Bazley's projection for a perturbed oscillator on the line

(a) A particle on the line has H = −d²/dx² + V with V = V₀ + P, V₀ = x² and P = 12/(x² + 1) (ħ²/2m = 1). E₀ is its lowest energy. Bound E₀ from below using only matrix elements of 1/P.
(b) As in (a), with P = 12/(x² + 4).

Bounds are rounded outwards (lower ones down, upper ones up). Gaps and percentages come from the rounded numbers as printed.

(a) The ground state has no node, so work among even states. By symmetry all formulas are written for x > 0.

With V₀ alone the levels are eₙ = 4n + 1, so E₀ ≥ 1. As P > 0, Cauchy–Schwarz gives P ≥ Σ|φᵢ⟩(M⁻¹)ᵢⱼ⟨φⱼ| over the first few eigenfunctions, with Mᵢⱼ = (φᵢ, φⱼ/P). This leaves all other levels unmoved. Here 1/P = x²/12 + 1/12. In units of ‖φ₀‖², integrals are averages over e^(−x²), with ⟨xⁿ⁺²⟩/⟨xⁿ⟩ = (n + 1)/2.

Start with φ₀ = e^(−x²/2):
  M₀₀ = ⟨1/12 + x²/12⟩ = 1/12 + 1/24 = 1/8
The lowest level moves to 1 + 8 = 9, but e₁ = 5 stays put and caps the bound.

Add φ₁ = (1 − 2x²)e^(−x²/2), of energy 5 and squared norm 2:
  M₀₁ = ⟨1/12 − x²/12 − x⁴/6⟩ = 1/12 − 1/24 − 1/8 = −1/12
  M₁₁ = ⟨1/12 − x²/4 + x⁶/3⟩ = 1/12 − 1/8 + 5/8 = 7/12
On this span the operator is diag(e) + M⁻¹diag(‖φ‖²) = [[187/19, 48/19], [24/19, 167/19]]. Its characteristic equation 19E² − 354E + 1583 = 0 has no root below 7.453, which is under e₂ = 9 and so bounds E₀.

Add φ₂ = (1 − 4x² + 4x⁴/3)e^(−x²/2), of energy 9 and squared norm 8/3:
  M₀₂ = ⟨1/12 − x²/4 − 2x⁴/9 + x⁶/9⟩ = 1/12 − 1/8 − 1/6 + 5/24 = 0
  M₁₂ = ⟨1/12 − 5x²/12 + 5x⁴/18 + 5x⁶/9 − 2x⁸/9⟩ = 1/12 − 5/24 + 5/24 + 25/24 − 35/24 = −1/3
  M₂₂ = ⟨1/12 − 7x²/12 + 8x⁴/9 + 2x⁶/3 − 20x⁸/27 + 4x¹⁰/27⟩ = 1/12 − 7/24 + 2/3 + 5/4 − 175/36 + 35/8 = 11/9
On this span the operator is diag(e) + M⁻¹diag(‖φ‖²) = [[1733/173, 528/173, 192/173], [264/173, 1657/173, 288/173], [72/173, 216/173, 2013/173]]. Its characteristic equation 173E³ − 5403E² + 54799E − 180129 = 0 has no root below 7.5243, which is under e₃ = 13 and so bounds E₀.

Upper bound. Take ψ = (1 + 9x²/4 + 5x⁴/4)φ with φ = e^(−9x²/16), where the prefactor cancels the denominator of P. Averaging over the normalized φ², ⟨xⁿ⁺²⟩/⟨xⁿ⟩ = 4(n + 1)/9, so ⟨x²⟩ = 4/9, ⟨x⁴⟩ = 16/27, ⟨x⁶⟩ = 320/243, ⟨x⁸⟩ = 8960/2187 and ⟨x¹⁰⟩ = 35840/2187. Then
  norm = ⟨25x⁸/16 + 45x⁶/8 + 121x⁴/16 + 9x²/2 + 1⟩ = 14000/2187 + 200/27 + 121/27 + 2 + 1 = 46562/2187
  kinetic = ⟨2025x¹⁰/1024 − 3555x⁸/512 − 3479x⁶/1024 + 2133x⁴/128 + 729x²/64⟩ = 875/27 − 13825/486 − 17395/3888 + 79/8 + 81/16 = 9347/648
  potential = ⟨25x¹⁰/16 + 45x⁸/8 + 421x⁶/16 + 213x⁴/4 + 43x² + 12⟩ = 56000/2187 + 5600/243 + 8420/243 + 284/9 + 172/9 + 12 = 319232/2187
and E₀ ≤ (9347/648 + 319232/2187)/(46562/2187) < 7.5336.

So 7.5243 ≤ E₀ ≤ 7.5336, a gap of 0.14% of the shift that P causes (6.53). Numerically (uncertified) E₀ ≈ 7.52940. On the same scale the lower bounds 1.0000, 5.0000, 7.4530 and 7.5243 miss it by 100%, 39%, 1.2% and 0.078%, and the upper by 0.064%.

(b) With V₀ alone the levels are eₙ = 4n + 1, so E₀ ≥ 1. Here 1/P = x²/12 + 1/3.

Start with φ₀ = e^(−x²/2):
  M₀₀ = ⟨1/3 + x²/12⟩ = 1/3 + 1/24 = 3/8
The lowest level moves to 1 + 8/3 = 11/3, which is under e₁ = 5 and so bounds E₀.

Add φ₁ = (1 − 2x²)e^(−x²/2), of energy 5 and squared norm 2:
  M₀₁ = ⟨1/3 − 7x²/12 − x⁴/6⟩ = 1/3 − 7/24 − 1/8 = −1/12
  M₁₁ = ⟨1/3 − 5x²/4 + x⁴ + x⁶/3⟩ = 1/3 − 5/8 + 3/4 + 5/8 = 13/12
On this span the operator is diag(e) + M⁻¹diag(‖φ‖²) = [[427/115, 48/115], [24/115, 791/115]]. Its characteristic equation 115E² − 1218E + 2927 = 0 has no root below 3.68575, which is under e₂ = 9 and so bounds E₀.

Add φ₂ = (1 − 4x² + 4x⁴/3)e^(−x²/2), of energy 9 and squared norm 8/3:
  M₀₂ = ⟨1/3 − 5x²/4 + x⁴/9 + x⁶/9⟩ = 1/3 − 5/8 + 1/12 + 5/24 = 0
  M₁₂ = ⟨1/3 − 23x²/12 + 47x⁴/18 − x⁶/9 − 2x⁸/9⟩ = 1/3 − 23/24 + 47/24 − 5/24 − 35/24 = −1/3
  M₂₂ = ⟨1/3 − 31x²/12 + 50x⁴/9 − 2x⁶ − 8x⁸/27 + 4x¹⁰/27⟩ = 1/3 − 31/24 + 25/6 − 15/4 − 35/18 + 35/8 = 17/9
On this span the operator is diag(e) + M⁻¹diag(‖φ‖²) = [[6863/1847, 816/1847, 192/1847], [408/1847, 12907/1847, 864/1847], [72/1847, 648/1847, 19383/1847]]. Its characteristic equation 1847E³ − 39153E² + 254941E − 500259 = 0 has no root below 3.6861, which is under e₃ = 13 and so bounds E₀.

Upper bound. Take ψ = (4 + x²)φ with φ = e^(−9x²/16), where the prefactor cancels the denominator of P. Averaging over the normalized φ², ⟨xⁿ⁺²⟩/⟨xⁿ⟩ = 4(n + 1)/9, so ⟨x²⟩ = 4/9, ⟨x⁴⟩ = 16/27 and ⟨x⁶⟩ = 320/243. Then
  norm = ⟨x⁴ + 8x² + 16⟩ = 16/27 + 32/9 + 16 = 544/27
  kinetic = ⟨81x⁶/64 + 45x⁴/8 + 25x²/4⟩ = 5/3 + 10/3 + 25/9 = 70/9
  potential = ⟨x⁶ + 8x⁴ + 28x² + 48⟩ = 320/243 + 128/27 + 112/9 + 48 = 16160/243
and E₀ ≤ (70/9 + 16160/243)/(544/27) = 9025/2448 < 3.68669.

So 3.68610 ≤ E₀ ≤ 3.68669, a gap of 0.022% of the shift that P causes (2.69). Numerically (uncertified) E₀ ≈ 3.686130. On the same scale the lower bounds 1.00000, 3.66666, 3.68575 and 3.68610 miss it by 100%, 0.72%, 0.014% and 0.0011%, and the upper by 0.021%.